When does the finite-range well 1/r^(3/2) first bind in the s wave? Pointwise and averaged bounds

Take H = −∇² − g v(r) (ħ = 1, mass ½) in the continuum in three dimensions, with v(r) = 1/r^(3/2) for r < 1 and v = 0 beyond. Bound states with ℓ = 0 appear at g = g₁, g₂, …. Write the radial function at zero energy as f, and bound g₁ by iterating from f₀ = 1 − r²/3. Compare the start 1 − r⁴/5, and the case of ℓ = 1.

Bounds are rounded outwards (lower ones down, upper ones up), and Temple's parameter ρ is rounded down. Errors and gaps come from the printed numbers.

Let h = Gf be the bounded solution of −h″ − 2h′/r = v f on r ≤ 1 with h′(1) = −h(1), which joins on to the radial function 1/r outside. G has a positive kernel and eigenvalues 1/gⱼ, so g₁ lies between the extremes of f/Gf for any positive f (Collatz–Wielandt). Put fₙ₊₁ = Gfₙ.

v f₀ = 1/r^(3/2) − √r/3
f₁ = 28/15 − 4√r/3 + 4r^(5/2)/105
f₀/f₁ has its minimum 1/(28/15) = 15/28 ≈ 0.53571 at r = 0, and has its maximum (2/3)/(4/7) = 7/6 ≈ 1.1667 at r = 1.
v f₁ = 28/(15r^(3/2)) − 4/(3r) + 4r/105
f₂ = 152/63 − 112√r/45 + 2r/3 − r³/315
f₁/f₂ has its minimum (28/15)/(152/63) = 147/190 ≈ 0.77368 at r = 0, and has its maximum (4/7)/(37/63) = 36/37 ≈ 0.97297 at r = 1.
v f₂ = 152/(63r^(3/2)) − 112/(45r) + 2/(3√r) − r^(3/2)/315
f₃ = 1226/441 − 608√r/189 + 56r/45 − 8r^(3/2)/45 + 4r^(7/2)/19845
f₂/f₃ has its minimum (152/63)/(1226/441) = 532/613 ≈ 0.86786 at r = 0, and has its maximum (37/63)/(1786/2835) = 1665/1786 ≈ 0.93225 at r = 1. Then f₄ is found in the same way, but not written out.

G is symmetric, so aᵢ₊ⱼ = ∫₀¹ r² v fᵢ fⱼ dr depends only on i + j, and each aₖ/aₖ₊₁ is a Rayleigh quotient above g₁.
a₀ = 2/3 − 4/21 + 2/99 = 344/693 ≈ 0.4963925
a₁ = 56/45 − 2/3 − 8/45 + 38/315 − 2/945 = 14/27 ≈ 0.5185185, a₀/a₁ = 516/539 ≈ 0.9573284
a₂ = 304/189 − 56/45 + 4/15 − 304/1323 + 28/135 − 142/2835 + 2/12285 = 144056/257985 ≈ 0.5583891, a₁/a₂ = 66885/72028 ≈ 0.9285972
a₃ = 1263632/2083725 ≈ 0.6064294, a₂/a₃ = 1890735/2053402 ≈ 0.9207817
a₄ = 4632398/7016625 ≈ 0.6602032, a₃/a₄ ≈ 0.9185496

Temple's inequality needs a number ρ ≤ g₂. Here Tr G = ∫₀¹ r v dr = 2, so g₁ ≤ a₁/a₂ ≤ 0.9286 gives g₂ ≥ 1/(2 − 1/0.9286) ≥ 1.08. Likewise Tr G² = 4/3 ≈ 1.33333 gives g₂ ≥ 2.39. With ρ = 2.39, g₁ ≥ (ρaₖ₊₁ − aₖ)/(ρaₖ₊₂ − aₖ₊₁) if the numerator is positive, and k = 0 gives about 0.742867/0.816031. The row for fₙ gives the extremes of fₙ₋₁/fₙ, and then Temple's lower and Rayleigh's upper bound from the unrounded moments up to a₂ₙ, each pair with its relative gap.

iterate | least ratio | greatest | gap/g₁ | Temple | Rayleigh | gap/g₁
f₁ | 0.535 | 1.167 | 69% | 0.9103 | 0.929 | 2.0%
f₂ | 0.773 | 0.973 | 22% | 0.91715 | 0.91855 | 0.15%
f₃ | 0.867 | 0.933 | 7.2% | 0.917584 | 0.917705 | 0.013%
f₄ | 0.901 | 0.9218 | 2.3% | 0.9176197 | 0.9176304 | 0.0012%

A validated node count gives 0.91762316 < g₁ < 0.91762317, and g₂ ≈ 3.076. Measured from the middle of that interval, the last step divided the least ratio's error by 3.0 and Rayleigh's by 11. Knowing g₂ ≥ 3.07 would raise Temple's bound at f₂ to 0.917596, and cut its error from 0.052% to 0.0030%.

Starting instead from f₀ = 1 − r⁴/5:
v f₀ = 1/r^(3/2) − r^(5/2)/5
f₁ = 88/45 − 4√r/3 + 4r^(9/2)/495
f₀/f₁ has its minimum 1/(88/45) = 45/88 ≈ 0.51136 at r = 0, and has its maximum (4/5)/(104/165) = 33/26 ≈ 1.2692 at r = 1.
v f₁ = 88/(45r^(3/2)) − 4/(3r) + 4r³/495
f₂ = 2128/825 − 352√r/135 + 2r/3 − 2r⁵/7425
f₁/f₂ has its minimum (88/45)/(2128/825) = 605/798 ≈ 0.75815 at r = 0, and has its maximum (104/165)/(316/495) = 78/79 ≈ 0.98734 at r = 1.
a₀ = 2/3 − 4/55 + 2/475 = 9376/15675 ≈ 0.5981499
a₁ = 176/135 − 2/3 − 16/225 + 68/1485 − 2/12375 = 688/1125 ≈ 0.6115556, a₀/a₁ = 8790/8987 ≈ 0.9780794
a₂ = 4256/2475 − 176/135 + 4/15 − 4256/45375 + 176/2025 − 1984/96525 + 4/779625 = 4869184/7432425 ≈ 0.6551272, a₁/a₂ = 1420419/1521620 ≈ 0.9334913
So a₁/a₂ gives g₁ ≤ 0.934, an error of 1.8% instead of 1.2%, and f₁/f₂ lies between 0.758 and 0.988, a gap of 25% instead of 22%.

For ℓ = 1, the radial function is r f, −h″ − 4h′/r = v f with h′(1) = −3h(1), and aᵢ₊ⱼ = ∫₀¹ r⁴ v fᵢ fⱼ dr. From f₀ = 1 − 3r²/5:
v f₀ = 1/r^(3/2) − 3√r/5
f₁ = 44/75 − 4√r/7 + 12r^(5/2)/275
f₀/f₁ has its minimum 1/(44/75) = 75/44 ≈ 1.7045 at r = 0, and has its maximum (2/5)/(68/1155) = 231/34 ≈ 6.7941 at r = 1.
v f₁ = 44/(75r^(3/2)) − 4/(7r) + 12r/275
f₂ = 712/3465 − 176√r/525 + r/7 − 2r³/825
f₁/f₂ has its minimum (44/75)/(712/3465) = 2541/890 ≈ 2.8551 at r = 0, and has its maximum (68/1155)/(37/3465) = 204/37 ≈ 5.5135 at r = 1.
a₀ = 2/7 − 12/55 + 6/125 = 1112/9625 ≈ 0.1155325
a₁ = 88/525 − 1/7 − 8/125 + 124/1925 − 9/2750 = 23/1050 ≈ 0.02190476, a₀/a₁ = 6672/1265 ≈ 5.274308
a₂ = 1424/24255 − 44/525 + 2/63 − 1424/63525 + 88/2625 − 1018/75075 + 4/23375 = 257368/58963905 ≈ 0.004364840, a₁/a₂ = 12915903/2573680 ≈ 5.018457
a₃ = 15424/17342325 ≈ 0.0008893848, a₂/a₃ = 160855/32776 ≈ 4.907707
a₄ ≈ 0.00018312534, a₃/a₄ = 46156320/9503639 ≈ 4.856700
Tr G³ = 2/189 ≈ 0.010582 and g₁ ≤ a₁/a₂ ≤ 5.019 allow ρ = 7.2. Temple's quotient at f₂ is about 0.00203873/0.000429118, so the moments give 4.750 ≤ g₁ ≤ 4.857, while f₁/f₂ lies between 2.85 and 5.52. These gaps are 2.2% and 56% of the node count's g₁ ≈ 4.809.